A ground-state bootstrap for a spin-½ chain with XIZ, ZIX, XXX, XZ and ZX terms

Each site n ∈ ℤ has a spin ½, with Pauli matrices Xₙ, Yₙ, Zₙ, and

H = Σₙ [−XₙZₙ₊₂ − ZₙXₙ₊₂ − 0.25 XₙXₙ₊₁Xₙ₊₂ − 0.5 (XₙZₙ₊₁ + ZₙXₙ₊₁)].

Without a trial state, bound ⟨XₙZₙ₊₂⟩ and the energy per site, e, in every translation-invariant ground state.

Bounds are rounded outwards (lower ones down, upper ones up). Widths and percentages come from the printed bounds.

A ground state is stationary and no local operator A can lower its energy, so ⟨[H, A]⟩ = 0 and ⟨A†[H, A]⟩ ≥ 0. Here

[H, Xₙ] = 2i(−0.5Xₙ₋₁Yₙ − 0.5YₙXₙ₊₁ − Xₙ₋₂Yₙ − YₙXₙ₊₂),
[H, Yₙ] = 2i(0.5Xₙ₋₁Xₙ − 0.5Zₙ₋₁Zₙ + 0.5XₙXₙ₊₁ − 0.5ZₙZₙ₊₁ + Xₙ₋₂Xₙ − Zₙ₋₂Zₙ + XₙXₙ₊₂ − ZₙZₙ₊₂ − 0.25Xₙ₋₂Xₙ₋₁Zₙ − 0.25Xₙ₋₁ZₙXₙ₊₁ − 0.25ZₙXₙ₊₁Xₙ₊₂),
[H, Zₙ] = 2i(0.5Zₙ₋₁Yₙ + 0.5YₙZₙ₊₁ + Zₙ₋₂Yₙ + YₙZₙ₊₂ + 0.25Xₙ₋₂Xₙ₋₁Yₙ + 0.25Xₙ₋₁YₙXₙ₊₁ + 0.25YₙXₙ₊₁Xₙ₊₂).

A semidefinite program over locally translation-invariant density matrices on four spins gives only ⟨XₙZₙ₊₂⟩ ≥ −1. Each line adds one equation, or the real part of one inequality, rescaled and with its strings translated to the origin. It was picked for its gain and brevity, from up to 12 violated ones tried at that step. Its value at the previous optimum and the program's new bound follow.
- A = X₁Y₂: ⟨2X₁ − Z₁X₂ − X₁Z₃ + 6X₁X₂X₃ − 2X₁Y₂Y₃ − 2X₁Z₂Z₃ − 4Y₁Y₂X₃ − 4Z₁X₂Z₃ + 4X₁X₂X₄ − 4X₁Z₂Z₄ − 4X₁Y₃Y₄ − X₁Z₂X₃X₄⟩ = 0 (was 1.00), and now ⟨XₙZₙ₊₂⟩ ≥ −0.999.
- A = X₁Y₂: ⟨6X₁Z₂ + 2Z₁X₂ + 12X₁Z₃ + 12Z₁X₃ + 3X₁X₂X₃⟩ ≥ 0 (was −24.04), and now ⟨XₙZₙ₊₂⟩ ≥ −0.946.
- A = Y₁ − iX₁X₂: ⟨8X₁X₂ − 8X₁Z₂ + 4Y₁Y₂ − 8Z₁X₂ + 4X₁X₃ − 16X₁Z₃ − 16Z₁X₃ + 8X₁X₄ − 3X₁X₂X₃⟩ ≤ −4 (was 0.50), and now ⟨XₙZₙ₊₂⟩ ≥ −0.778.
- A = Y₁X₂: ⟨2X₁ − X₁Z₂ − Z₁X₃ + 6X₁X₂X₃ − 4X₁Y₂Y₃ − 2Y₁Y₂X₃ − 4Z₁X₂Z₃ − 2Z₁Z₂X₃ − 4Y₁Y₂X₄ + 4X₁X₃X₄ − 4Z₁Z₃X₄ − X₁X₂Z₃X₄⟩ = 0 (was −1.15), and now ⟨XₙZₙ₊₂⟩ ≥ −0.760.

Starting afresh from e ≤ 2.129:
- A = Y₁Y₂: ⟨2X₁Z₂ + 2Z₁X₂ + 8X₁Z₃ + 8Z₁X₃ + X₁X₂X₃⟩ ≥ 0 (was −16.02), and now e ≤ 0.357.
- A = Y₁Y₂ − 3Z₁Z₂: ⟨32X₁Z₂ + 32Z₁X₂ + 50X₁Z₃ + 50Z₁X₃ + 12X₁Z₄ + 12Z₁X₄ + 10X₁X₂X₃ + 3X₁X₂X₄ + 3X₁X₃X₄⟩ ≥ 0 (was −44.09), and now e ≤ 0.218.
- A = Y₁Y₂ + 3Z₁Z₂: ⟨8X₁Z₂ + 8Z₁X₂ + 38X₁Z₃ + 38Z₁X₃ − 12X₁Z₄ − 12Z₁X₄ + 10X₁X₂X₃ − 3X₁X₂X₄ − 3X₁X₃X₄⟩ ≥ 0 (was −15.65), and now e ≤ 0.047.
The short conditions tried left ⟨XₙZₙ₊₂⟩ ≤ 1 almost or wholly unchanged.

The state may be averaged over complex conjugation and over the Pauli strings that commute with H, which settles many equations. With the remaining ones that fit the window (for single strings A within it), and the inequalities of all A on k adjacent spins, the bounds are as follows. Widths are those of e, relative to the estimate |e| ≈ 1.69893 from the trial state below.

spins | k | equations | ⟨XₙZₙ₊₂⟩ | e | width / |e| | time
3 | 1 | 1 | −1 to 1 | −2.137 to 0.001 | 126% | 0.06 s
4 | 2 | 5 | −0.550 to 0.999 | −2.129 to −0.176 | 115% | 0.2 s
5 | 3 | 22 | 0.077 to 0.680 | −1.723 to −0.632 | 64% | 2 s
6 | 3 | 92 | 0.108 to 0.653 | −1.716 to −0.646 | 63% | 31 s

A matrix-product state of bond dimension 32 has ⟨XₙZₙ₊₂⟩ = 0.5813 and proves e ≤ −1.69893. On five spins:

conditions | ⟨XₙZₙ₊₂⟩
equations only | −0.700 to 0.700
equations, k = 1 | −0.671 to 0.700
equations, k = 2 | −0.403 to 0.700
equations, k = 3 | 0.077 to 0.680
e ≤ −1.69893 only | 0.559 to 0.657
equations, k = 3, e ≤ −1.69893 | 0.573 to 0.644

The interval from commutators, of width 0.603, is 6.2 times wider than the one from the trial energy, of width 0.098. On five spins positivity alone gives e ≥ −1.723, and commutators add nothing to these digits. Without a trial state, the best bounds are 0.108 ≤ ⟨XₙZₙ₊₂⟩ ≤ 0.653 and −1.716 ≤ e ≤ −0.646. They come from the first table's row for six spins. The programs' certificates are not printed.